Bounds along a uniform stretch of two electrons on charges 3/2 and 1

Two electrons move in the continuum around fixed point charges: X(1) and X(2) are a distance R apart. In atomic units Ĥ = h₁ + h₂ + 1/r₁₂ + 1.5/R, with h = −∇²/2 − (3/2)/r_X(1) − 1/r_X(2), and the last term of Ĥ is the Coulomb energy among the centres. The point group is C∞v, of whose rotations about the z axis only multiples of 45° are used to sort the states. Enclose the lowest singlet and triplet at R = 0.8, 1.5 and 3, and the two-electron levels between those sizes.

Bounds are rounded outwards (lower ones down, upper ones up), with a²L rounded down and the tangents' coefficients up. Gaps come from the printed numbers.

Certified lower bounds on the lowest few levels of h are:

R | 1σ | 2σ | 1π | 3σ
0.8 | −2.3052 | −0.8763 | −0.7425 | −0.6663
1.5 | −1.8492 | −0.9990 | −0.6830 | −0.5853
3 | −1.4680 | −0.9688 | −0.5716 | −0.4871

The electrons' repulsion is positive, so filling those levels gives a lower bound, called bare. Bazley's bound restores part of the repulsion, by the Cauchy–Schwarz inequality 1/r₁₂ ≥ (Q r₁₂ Q)⁻¹ on a set Q of orbital pairs. Correlated Gaussians give the upper bound. If that lies below Bazley's bound ρ on the next level of the same symmetry (or a later one, if several are treated together), their residual, weighted by the inverse kinetic energy, gives a third lower bound (Temple and Lehmann). The lowest singlet has no node and so is totally symmetric, while for other spins the lower bounds are taken over every symmetry and Gaussians are tried in the likeliest. The leading configurations' weights are uncertified. These first tables omit the Coulomb energy among the centres, and give in brackets the gap to the upper bound as a share of the trial function's mean electron repulsion W.

R | lowest singlet found | W | bare | Bazley | ρ | best enclosure
0.8 | ¹Σ⁺ (1σ)² 95% | 0.910 | −4.6104 | −3.6258 (4.1%) | −2.609 | [−3.58819470, −3.58819242] (0.00025%)
1.5 | ¹Σ⁺ (1σ)² 92% | 0.711 | −3.6984 | −2.9181 (5.2%) | −2.222 | [−2.88128980, −2.88128624] (0.00050%)
3 | ¹Σ⁺ (1σ)² 63%, 1σ 2σ 31% | 0.503 | −2.9360 | −2.2494 (5.0%) | −2.009 | [−2.2241128, −2.2240979] (0.0030%)

R | lowest triplet found | W | bare | Bazley | ρ | best enclosure
0.8 | ³Σ⁺ 1σ 2σ 87%, 1σ 4σ 9% | 0.439 | −3.1815 | −2.6778 (0.83%) | −2.619 | [−2.674471, −2.674139] (0.076%)
1.5 | ³Σ⁺ 1σ 2σ 95% | 0.447 | −2.8482 | −2.3740 (1.6%) | −2.125 | [−2.3668312, −2.3668031] (0.0063%)
3 | ³Σ⁺ 1σ 2σ 98% | 0.319 | −2.4368 | −2.1085 (2.0%) | −1.691 | [−2.10227688, −2.10227191] (0.0016%)

R | triplet − singlet with Bazley's bounds | with the best
0.8 | [0.91039242, 0.951661] | [0.91372142, 0.91405570]
1.5 | [0.50728624, 0.5512969] | [0.51445504, 0.51448670]
3 | [0.1155979, 0.14712809] | [0.12182102, 0.12184089]

Scaling lengths by R turns R²Ĥ into a kinetic energy plus R times a fixed potential, so for the total energy R²E is concave. At each size a, adding the centres' unrounded energy gives totals L ≤ E ≤ U. Chords of a²L bound R²E from below, and the trial function, of kinetic energy T, gives the tangent a²T + a(U − T)R from above. U is raised by 0.0001, which covers the rounding of T for R ≥ a/2.

a | singlet [L, U] | T | a²L | tangent | halfway to the next size
0.8 | [−1.7132, −1.7130] | 2.5009 | −1.0965 | 1.6006 − 3.3711R | E(1.15) ∈ [−2.02, −1.74]
1.5 | [−1.8813, −1.8811] | 1.7799 | −4.2330 | 4.0048 − 5.4915R | E(2.25) ∈ [−1.96, −1.64]
3 | [−1.7242, −1.7239] | 1.4742 | −15.5178 | 13.2678 − 9.5943R | —

a | triplet [L, U] | T | a²L | tangent | halfway to the next size
0.8 | [−0.7995, −0.7990] | 2.1095 | −0.5117 | 1.3501 − 2.3268R | E(1.15) ∈ [−1.36, −1.00]
1.5 | [−1.3669, −1.3667] | 1.9643 | −3.0756 | 4.4197 − 4.9965R | E(2.25) ∈ [−1.73, −1.37]
3 | [−1.6023, −1.6021] | 1.7226 | −14.4207 | 15.5034 − 9.9741R | —